Glauber dynamics of the Ising antiferromagnet in a field on the Lieb lattice

Every site of the Lieb lattice (each corner site has 4 neighbours; each edge site has 2 neighbours) has a spin + or −. A configuration's weight has a factor 3/5 per bond with equal spins and 3 per +. At rate 1 each site is redrawn given the rest. Bound the generator's least nonzero decay rate Δ, for all large periodic systems whose sides are multiples of 6 cells.

All bounds and ranges are rounded outwards (lower limits down, upper ones up). The percentage width comes from the printed bounds.

Dobrushin's bound. A one-site difference between two coupled copies heals at rate 1. It spreads to a neighbour no faster than its influence, the total variation by which it changes that neighbour's law. So Δ ≥ 1 − Σ influence. Throughout, outside neighbours are treated as independent, even if shared or adjacent, which only adds cases. A site's law, as one neighbour (the partner) changes, with one row for each value of its odds:
other neighbours | odds +:− without the partner | P(+) if the partner is +, − | influence
corner site:
+++ | 81:125 | 243/868, 27/52 | 675/2821
++− | 9:5 | 27/52, 3/4 | 3/13
+−− | 5:1 | 3/4, 25/28 | 1/7
−−− | 125:9 | 25/28, 625/652 | 75/1141
edge site:
+ | 9:5 | 27/52, 3/4 | 3/13
− | 5:1 | 3/4, 25/28 | 1/7
With the largest influences rounded up, weighting corner and edge sites 7:5 multiplies each term by the neighbour's weight over the site's, and 1 − max((20/7)·3/13, (14/5)·0.2393) gives Δ ≥ 0.329.

Pairs. Minus the generator is a sum H of projectors hₓ = 1 − (conditional average over site x), which commute unless adjacent, so H² ≥ H + Σ{h,h′} over bonds. Also {h,h′} ≥ −c(th + h′/t) for any t > 0, with c the two sites' maximal correlation given the rest. The largest distinct values:
their odds without each other | joint weights | c²
81:125, 9:5 | [[729,675], [1875,625]] | 810000²/(1404·2500·2604·1300) = 0.0552
81:125, 5:1 | [[243,81], [625,75]] | 32400²/(324·700·868·156) = 0.0342
9:5, 9:5 | [[81,75], [75,25]] | 3600²/(156·100·156·100) = 9/169
9:5, 5:1 | [[27,9], [25,3]] | 144²/(36·28·52·12) = 3/91
5:1, 5:1 | [[75,25], [25,3]] | 400²/(100·28·100·28) = 1/49
125:9, 9:5 | [[675,625], [81,27]] | 32400²/(1300·108·756·652) = 0.0152
So c ≤ 0.235. Then weighting corner and edge sites 7:5 multiplies each term by the neighbour's weight over the site's, and 1 − max((20/7)·0.235, (14/5)·0.235) gives Δ ≥ 23/70.

The coefficient of h may depend on the other sites, which h leaves alone. An exact check shows {h,h′} + ah + a′h′ ≥ 0 with these a, listed by the site's odds without its partner, for partner +, −:
corner site: 81:125 → 0.15, 0.17; 9:5 → 0.15, 0.21; 5:1 → 0.09, 0.19; 125:9 → 0.04, 0.15
edge site: 9:5 → 0.3, 0.4; 5:1 → 0.19, 0.3
Over its bonds, a site's a add up, for example, to 4·0.15 = 0.6 amid ++++ (corner); 0.17 + 3·0.15 = 0.62 amid +++− (corner); 2·0.21 + 2·0.09 = 0.6 amid ++−− (corner); 3·0.19 + 0.04 = 0.61 amid +−−− (corner); 2·0.3 = 0.6 amid ++ (edge); 0.4 + 0.19 = 0.59 amid +− (edge); 2·0.3 = 0.6 amid −− (edge). The largest possible sum is 0.62, so Δ ≥ 0.38.

Clusters. A semidefinite program shares the products in H² among the bonds and the connected sets of k sites, so that each set's Σb{h,h′} + Σah is ≥ 0 for every boundary. Then Δ ≥ 1 − Σa, summed over the sets that contain a site.
k | shapes | boundary cases | Δ ≥ (each a constant) | Δ ≥ (each a depends on the neighbours) | unknowns in the latter | seconds
2 | 1 | 8 | 0.335 | 0.410 | 12 | 0.02
3 | 2 | 27 | 0.400 | 0.422 | 40 | 0.04
4 | 2 | 40 | 0.408 | 0.425 | 60 | 0.2
5 | 4 | 88 | 0.414 | 0.428 | 110 | 2
Without the positive products of non-neighbours, k = 5 gives 0.417.

Upper bound. Δ ≤ ⟨H²⟩/⟨H⟩ for any test function. Take Σεₓuₓ, with u = 1, −1 on +, − and ε alternating in sign, of size 4:3 on corner and edge sites. With dₓ = hₓuₓ, the ratio is 1 + 2Σ_bonds Re(ε*ε′)⟨dd′⟩/Σ_sites |ε|²⟨d²⟩. Each average lies between its extremes over all boundary conditions of a surrounding patch:
patch | ⟨d²⟩ corner | ⟨d²⟩ edge | ⟨dd′⟩ | Δ ≤
6 sites (0.01 s) | 0.763 to 0.856 | 0.653 to 0.881 | 0.135 to 0.191 | 0.562
10 sites (0.02 s) | 0.775 to 0.841 | 0.699 to 0.785 | 0.143 to 0.167 | 0.503
14 sites (0.03 s) | 0.791 to 0.838 | 0.72 to 0.78 | 0.146 to 0.164 | 0.490
20 sites (0.5 s) | 0.811 to 0.832 | 0.731 to 0.77 | 0.151 to 0.161 | 0.467
Per cell, the last is 1 + (−96·0.151)/(16·0.832 + 18·0.77). So 0.428 ≤ Δ ≤ 0.467, a width of 8.4% of the upper bound.